Choosing moments to bound the energy of an acyclic C₁₄H₁₆ hydrocarbon in the Hubbard model

The molecule is C₁₄H₁₆, with the SMILES C=CC=CC(=C)C=C(C=C)C=CC=C. Its 14 carbons, numbered in that order, have one π orbital each, and the 13 bonds are 1–2–3–4–5–6, 7–8–9–10, 11–12–13–14, 5–7 and 8–11. The Hamiltonian is H = −t Σ hᵢⱼ + U Σ nᵢ↑nᵢ↓, where hᵢⱼ = Σσ (c†ᵢσ cⱼσ + h.c.) hops along a bond. Here t = 1 and U = 4, so energies are in units of t.

E₀ is the lowest energy of this finite lattice model with 14 π electrons. Which of 10 families of constraints raise a lower bound on it most cheaply?

Bounds are rounded outwards (lower ones down, upper ones up). Unless stated otherwise, gaps and percentages come from the printed numbers.

The Hückel levels are ±2.141, ±1.822, ±1.518, ±1.335, ±0.798, ±0.536 and ±0.296, so 14 free electrons close a shell below a gap of 0.592, at a total of −16.89. With the interaction, the best determinant found, which breaks spin symmetry with |n↑ − n↓| up to 0.89, gives E₀ ≤ −6.068, and a matrix-product state of bond dimension 200 gives E₀ ≤ −7.615. Their difference, 1.547, serves as the correlation energy.

A ground state makes the matrix ⟨A†B⟩ positive semidefinite for A, B in any list of operators, and has ⟨A†(Σnᵢ − 14)⟩ = 0, so the least ⟨H⟩ under these conditions is a lower bound. The first list has 1, cᵢσ, nᵢ, nᵢ↑nᵢ↓, cᵢ↑cᵢ↓, the spins Sᵢ and their adjoints. Averaging over spin rotations and particle–hole conjugation leaves 427 unknown moments, and the bound is −16.891, which up to rounding is no better than dropping the interaction. No state has the optimal moments found. They make atom 2 empty, single and double with probabilities p₀ = 0.000, p₁ = 1.000 and p₂ = 0.000, for which Cauchy–Schwarz limits √(⟨h₁₂⟩² + ⟨h₂₃⟩²) to √(8p₁)(√p₀ + √p₂) = 0.00, yet they have √(1.751² + 0.953²) = 1.99.

At atom 5 the equations of motion are
  [c₅↑, H] = −c₄↑ − c₆↑ − c₇↑ + 4n₅↓c₅↑,
  [n₅↓c₅↑, H] = 4n₅↓c₅↑ − (n₅↓c₄↑ − S⁻₅c₄↓ + c†₄↓c₅↑c₅↓) − (n₅↓c₆↑ − S⁻₅c₆↓ + c†₆↓c₅↑c₅↓) − (n₅↓c₇↑ − S⁻₅c₇↓ + c†₇↓c₅↑c₅↓).
They suggest some of these 10 candidates, each taken together with adjoints, spin-rotated images and i ↔ j:
- Hubbard operators: nᵢ↓cᵢ↑ on the 14 atoms
- hops: Σσ c†ᵢσ cⱼσ on the 13 bonds
- triplet pairs: cᵢ↑cⱼ↑ on the 13 bonds
- spin-dressed electrons: Sᶻᵢcⱼ↑ + S⁻ᵢcⱼ↓ on the 13 bonds
- pair-dressed holes: c†ⱼ↓cᵢ↑cᵢ↓ on the 13 bonds
- exchange operators: Sᵢ·Sⱼ on the 13 bonds
- spin-dressed Hubbard operators: Sᶻᵢ(nⱼ↓ − ½)cⱼ↑ + S⁻ᵢ(nⱼ↑ − ½)cⱼ↓ on the 13 bonds
- distant spin dressings: Sᶻᵢcₖ↑ + S⁻ᵢcₖ↓ on the 14 pairs i, k two bonds apart
- distant pairs: cᵢσ cₖσ′ on the 14 pairs i, k two bonds apart
- two-site density matrices: ρ ⪰ 0 on the 13 bonds

Each round tries every candidate left. The table gives the share of the remaining gap that it closes, and in brackets the moments that it adds. Of those that close at least 2% and a third of the round's largest share, the best per added moment is kept. A row ends when its family is kept, and too large means over 3500 moments. Nothing tried in round 6 reaches 2%, so we stop there. Figures for sets whose bounds aren't printed use unrounded values.

candidate | round 1 | round 2 | round 3 | round 4 | round 5 | round 6
Hubbard operators | 88% (133) | 78% (120)
hops | 56% (312) | 38% (312) | 0% (312) | 0% (312) | 0% (312) | 0% (284)
triplet pairs | 0% (78) | 0% (78) | 0% (78) | 0% (78) | 0% (78) | 0% (78)
spin-dressed electrons | 0% (311) | 43% (298) | 56% (454)
pair-dressed holes | 58% (284) | 26% (284) | 11% (440) | 8% (724) | 14% (980) | too large
exchange operators | 0% (234) | 0% (234) | 0% (234) | 0% (234) | 0% (220) | 0% (192)
spin-dressed Hubbard operators | 0% (339) | 15% (326) | 33% (454) | 52% (696)
distant spin dressings | 0% (340) | 19% (340) | 32% (508) | 52% (816) | 40% (1096)
distant pairs | 0% (378) | 9% (378) | 0% (350) | 21% (350) | 3% (350) | 0% (330)
two-site density matrices | 44% (13)

round | added | moments | largest block | seconds for the kept set | E₀ ≥ | gap/correlation energy
1 | two-site density matrices | 440 | 15 | 0.3 | −12.815 | 336%
2 | Hubbard operators | 560 | 28 | 0.3 | −8.768 | 75%
3 | spin-dressed electrons | 1014 | 54 | 1 | −8.124 | 33%
4 | spin-dressed Hubbard operators | 1710 | 80 | 3.7 | −7.860 | 16%
5 | distant spin dressings | 2806 | 108 | 11 | −7.763 | 9.6%

The spin-dressed electrons work together with the two-site density matrices: they raise the bound by under 0.001 in round 1, but by 2.234 in round 2. Once the Hubbard operators are in, the gain from hops falls from 1.979 to under 0.001. Leaving one family out of the final set multiplies its gap by 1.03 (two-site density matrices), 13 (Hubbard operators), 2.1 (spin-dressed electrons), 1.66 (spin-dressed Hubbard operators) and 1.66 (distant spin dressings).

Here are some uncertified moments of the optima found, beside the trial state's. Some spin correlations are left out.

moment | round 1 | round 2 | round 5 | trial state
⟨n₁↑n₁↓⟩ | 0.070 | 0.059 | 0.071 | 0.072
⟨n₂↑n₂↓⟩ | 0.070 | 0.098 | 0.099 | 0.099
⟨n₃↑n₃↓⟩ | 0.070 | 0.089 | 0.100 | 0.099
⟨n₄↑n₄↓⟩ | 0.061 | 0.083 | 0.100 | 0.098
⟨n₅↑n₅↓⟩ | 0.043 | 0.116 | 0.121 | 0.120
⟨h₁₂⟩ | 1.387 | 1.218 | 1.261 | 1.294
⟨h₂₃⟩ | 1.387 | 0.974 | 0.778 | 0.724
⟨h₃₄⟩ | 1.303 | 1.093 | 1.206 | 1.220
⟨h₄₅⟩ | 1.101 | 0.877 | 0.752 | 0.686
⟨h₅₆⟩ | 1.118 | 1.071 | 1.081 | 1.172
⟨S₁·S₂⟩ | – | – | −0.516 | −0.538
⟨S₂·S₃⟩ | – | – | −0.213 | −0.181
⟨S₃·S₄⟩ | – | – | −0.467 | −0.469
⟨S₄·S₅⟩ | – | – | −0.181 | −0.153

The mean occupations per one-electron orbital, each rounded on its own, are:

level | round 1 | round 2 | round 5 | trial state
−2.141 | 1.997 | 1.906 | 1.850 | 1.841
−1.822 | 1.995 | 1.877 | 1.824 | 1.812
−1.518 | 1.962 | 1.835 | 1.792 | 1.777
−1.335 | 1.858 | 1.800 | 1.763 | 1.744
−0.798 | 1.988 | 1.624 | 1.670 | 1.664
−0.536 | 1.967 | 1.472 | 1.583 | 1.592
−0.296 | 1.843 | 1.284 | 1.415 | 1.475
0.296 | 0.156 | 0.716 | 0.585 | 0.525
0.536 | 0.033 | 0.528 | 0.417 | 0.408
0.798 | 0.012 | 0.376 | 0.330 | 0.336
1.335 | 0.142 | 0.200 | 0.237 | 0.256
1.518 | 0.038 | 0.165 | 0.208 | 0.223
1.822 | 0.005 | 0.123 | 0.176 | 0.189
2.141 | 0.003 | 0.094 | 0.150 | 0.159

With the multipliers checked in interval arithmetic, the families kept give −7.763 ≤ E₀ ≤ −7.615. For other values of U, here is the bracket with the first list and Hubbard operators, and the share of it that one more family closes.

U | 1 | 2 | 8 | 16
E₀ ≤ | −13.705 | −11.135 | −4.358 | −2.272
E₀ ≥ | −13.912 | −11.735 | −5.593 | −3.106
hops | 0% | 0% | 0% | 0%
triplet pairs | 0% | 0% | 0% | 0%
spin-dressed electrons | 55% | 56% | 58% | 60%
pair-dressed holes | 13% | 10% | 5% | 2%
exchange operators | 0% | 0% | 0% | 0%
spin-dressed Hubbard operators | 23% | 24% | 55% | 63%
distant spin dressings | 43% | 39% | 22% | 11%
distant pairs | 0% | 0% | 0% | 0%
two-site density matrices | 0% | 0% | 0% | 0%